Two electrons in a prolate quantum dot

Two electrons in a trap with frequencies 1.2, 1.2 and 1 have the relative Hamiltonian H = p² + ¼[1.44(x² + y²) + z²] + λ/r on ℝ³, in oscillator units, with λ = 14. E₁ ≤ E₂ ≤ … are its triplet levels that are odd in z, with angular momentum 0 about that axis.

Bounds, including ρ, are rounded outwards (lower ones down, upper ones up). Gaps come from the printed numbers.

At λ = 0, the levels (i + ½) + 1.2(j + 1), with i odd and j = 0, 2, …, begin with 2.7 at (1, 0), 4.7 at (3, 0), 5.1 at (1, 2), 6.7 at (5, 0), 7.1 at (3, 2), 7.5 at (1, 4), 8.7 at (7, 0), 9.1 at (5, 2), 9.5 at (3, 4), 9.9 at (1, 6) and 10.7 at (9, 0). The tangent 14/r ≥ 21/3.21 − 7r²/3.21³ takes 0.8465 off each squared trap frequency, leaving modes 0.3918 and 0.7704. So E₁ ≥ 7.900 from 6.5421 + 1.5 × 0.3918 + 1 × 0.7704 and E₂ ≥ 8.683 from 6.5421 + 3.5 × 0.3918 + 1 × 0.7704.

Trial functions are rᵏ Y(l, m = 0) exp(−0.275r²), with θ the angle from the z axis and |l| ≤ k ≤ D. H sends rᵏ to [l(l + 1) − k(k + 1)]rᵏ⁻² + λrᵏ⁻¹ + (1.1k + 1.65)rᵏ + (0.0575 − 0.11 cos²θ)rᵏ⁺², and between l = 1, 3 and 5, cos²θ has diagonal 3/5, 23/45, 59/117 and couplings √(12/175) and √(400/6237).

Levels rise with λ, and if Eₙ₊₁ ≥ ρ, a state with mean η < ρ and variance σ² proves Eₙ ≥ η − σ²/(ρ − η). So start from E₁₁ ≥ 10.7, and raise λ while the Ritz value of E₁₀ (D = 28) stays under that.
λ | Ritz values just below η | η − σ²/(ρ − η) | from here on
2 | 8.25, 9.38, 9.74, 10.13 | 10.5832 − (4.6×10⁻²³)/(10.7 − 10.5832) | E₁₀ ≥ 10.583
3.25 | 8.25, 8.72, 9.77, 10.12 | 10.5259 − (6.9×10⁻²²)/(10.583 − 10.5259) | E₉ ≥ 10.525
4.25 | 8.20, 8.59, 9.09, 10.08 | 10.4308 − (1.7×10⁻²¹)/(10.525 − 10.4308) | E₈ ≥ 10.43
5.25 | 7.29, 8.52, 8.92, 9.46 | 10.3696 − (1.6×10⁻²¹)/(10.43 − 10.3696) | E₇ ≥ 10.369
7.5 | 7.54, 8.15, 9.21, 9.67 | 10.2638 − (5.7×10⁻²⁵)/(10.369 − 10.2638) | E₆ ≥ 10.263
9.25 | 6.78, 8.12, 8.79, 9.73 | 10.2263 − (1.1×10⁻²⁴)/(10.263 − 10.2263) | E₅ ≥ 10.226
10.75 | 7.32, 8.60, 9.31 | 10.1574 − (1.7×10⁻²³)/(10.226 − 10.1574) | E₄ ≥ 10.157
13 | 8.09, 9.31 | 10.0576 − (1.5×10⁻²⁵)/(10.157 − 10.0576) | E₃ ≥ 10.057

At λ = 14, take ρ = 10.057. On the lowest two Ritz vectors, each negative eigenvalue μ of H − ρ against (H − ρ)² gives one of Lehmann's lower bounds ρ + 1/μ, from E₂ down. E₁'s gap is relative to its Coulomb shift 5.72.
D | functions | E₂ | E₁ | σ² for E₁ | gap | time
4 | 6 | [8.54, 9.79] | [7.76, 8.44] | 0.11 | 12% | 7 ms
6 | 12 | [9.536, 9.627] | [8.4200, 8.4215] | 0.0021 | 0.026% | 9 ms
8 | 20 | [9.6168, 9.6191] | [8.421140, 8.421155] | 2.3×10⁻⁵ | 0.00026% | 10 ms
12 | 42 | [9.61887222, 9.61887252] | [8.421151848, 8.421151850] | 1.3×10⁻⁹ | 3.5×10⁻⁸% | 20 ms
For E₁ alone, ρ = 8.683 would have served too. E₁'s trial state has weights 0.9281, 0.0704, 0.0015 in l = 1, 3, 5, and under 0.0001 in each other l.